Gap of a frustration-free condensate with 3 modes

N bosons with annihilators a, b, c have the Hamiltonian H/N, where H = B₁†B₁ + 2B₂†B₂ + 2B₃†B₃ and
B₁ = a² − c²
B₂ = ac − b²
B₃ = bc − c²
Bound the least nonzero level Δ as N → ∞.

All bounds are rounded outwards (lower ones down, upper ones up). The percentage width comes from the printed bounds.

H is a sum of positive terms hᵢⱼ, one for each pair of particles. On monomials in the creation operators it acts by differentiation, and is an integer matrix. Two particles: H = [[2,0,−2], [0,2,−4], [−2,−2,6]] on a²,bc,c²; H = [[2,−4], [−2,4]] on ac,b²; and H = 0 on any other pair. So a pair term has norm 8.

Upper bounds. A condensate φ on which every B vanishes has zero energy. Move one boson to an eigenvector of the weighted sum of ∇B∇Bᵀ/|φ|². That state is an eigenstate of H/N up to an error of order 1/√N, so each nonzero eigenvalue x is at least Δ. For example, by amplitudes a:b:c,
1:1:1 has [[6,−4,−2], [−4,10,−6], [−2,−6,8]]/3, x(3x² − 24x + 44) = 0, so Δ ≤ (12 − 2√3)/3 ≤ 2.8453.

Lower bounds. H² sums products of pair terms that coincide (≥ 0), share one particle (T) or are disjoint (R ≥ 0). If T + tR ≥ κH for n particles and some fixed t, averaging over the n-subsets of N particles gives T + tR(n − 3)/(N − 3) ≥ κH(N − 2)/(n − 2). For large N the left side is at most H², so Δ ≥ κ/(n − 2). For n = 3, κ is the least generalized eigenvalue away from the zero mode. On the class of connected states on which H acts:
a³,a²b,a²c,ab²,abc,ac²,b³,b²c,bc²,c³: H = [[6,0,0,0,0,−2,0,0,0,0], [0,2,0,0,0,0,0,0,−2,0], [0,0,6,−4,0,0,0,0,0,−6], [0,0,−4,4,0,0,0,0,0,0], [0,0,0,0,4,−4,−12,0,0,0], [−6,0,0,0,−2,10,0,−4,0,0], [0,0,0,0,−2,0,12,0,0,0], [0,0,0,0,0,−4,0,8,−4,0], [0,−2,0,0,0,0,0,−4,10,−12], [0,0,−2,0,0,0,0,0,−4,18]], T = [[24,0,0,0,0,−16,0,8,0,0], [0,0,0,0,0,0,0,0,−8,24], [0,0,32,−16,0,0,0,0,16,−96], [0,0,−16,8,0,0,0,0,0,24], [0,0,0,0,24,−24,−120,16,0,0], [−48,0,0,0,−12,64,24,−48,16,0], [0,0,0,0,−20,8,96,0,0,0], [24,0,0,0,8,−48,0,48,−40,48], [0,−8,16,0,0,16,0,−40,96,−240], [0,8,−32,8,0,0,0,16,−80,240]], κ(κ⁸ − 32κ⁷ + 300κ⁶ − 176κ⁵ − 9808κ⁴ + 33792κ³ + 28224κ² − 189696κ + 86016) = 0, κ = −5.127
That proves nothing.

Lower bounds on Δ as n grows. Knabe's version uses only the n-particle gap ε and the pair term's norm, and the other columns are κ/(n − 2):
n | largest matrix | gap ε of H ≥ | Knabe (ε − 8)/(n − 2) | t = 0 | t = 1 | t = 100 | seconds
3 | 10 | 0.519 | none | fails (≈ −5.1) | fails (≈ −5.1) | fails (≈ −5.1) | 0.01
4 | 15 | 1.941 | none | fails (≈ −2.7) | fails (≈ −1.5) | fails (≈ −0.056) | 0.01
5 | 21 | 4.095 | none | fails (≈ −1.4) | fails (≈ −0.13) | 2.811 | 0.01
7 | 36 | 10.1 | 0.42 | fails (≈ −0.22) | 1.21 | 2.832 | 0.02
10 | 66 | 22.64 | 1.83 | 0.272 | 2.36 | 2.8379 | 0.03
15 | 136 | 38.58 | 2.35 | 0.605 | 2.57 | 2.8411 | 0.08
25 | 351 | 67.09 | 2.56 | 0.810 | 2.69 | 2.8430 | 0.7

So 2.8430 ≤ Δ ≤ 2.8453, a width of 0.081% of the upper bound. A worst state (uncertified) at n = 25, t = 100 has mean composition 35:32:33%, against 33:33:33% (100% in all before rounding) for the best condensate above.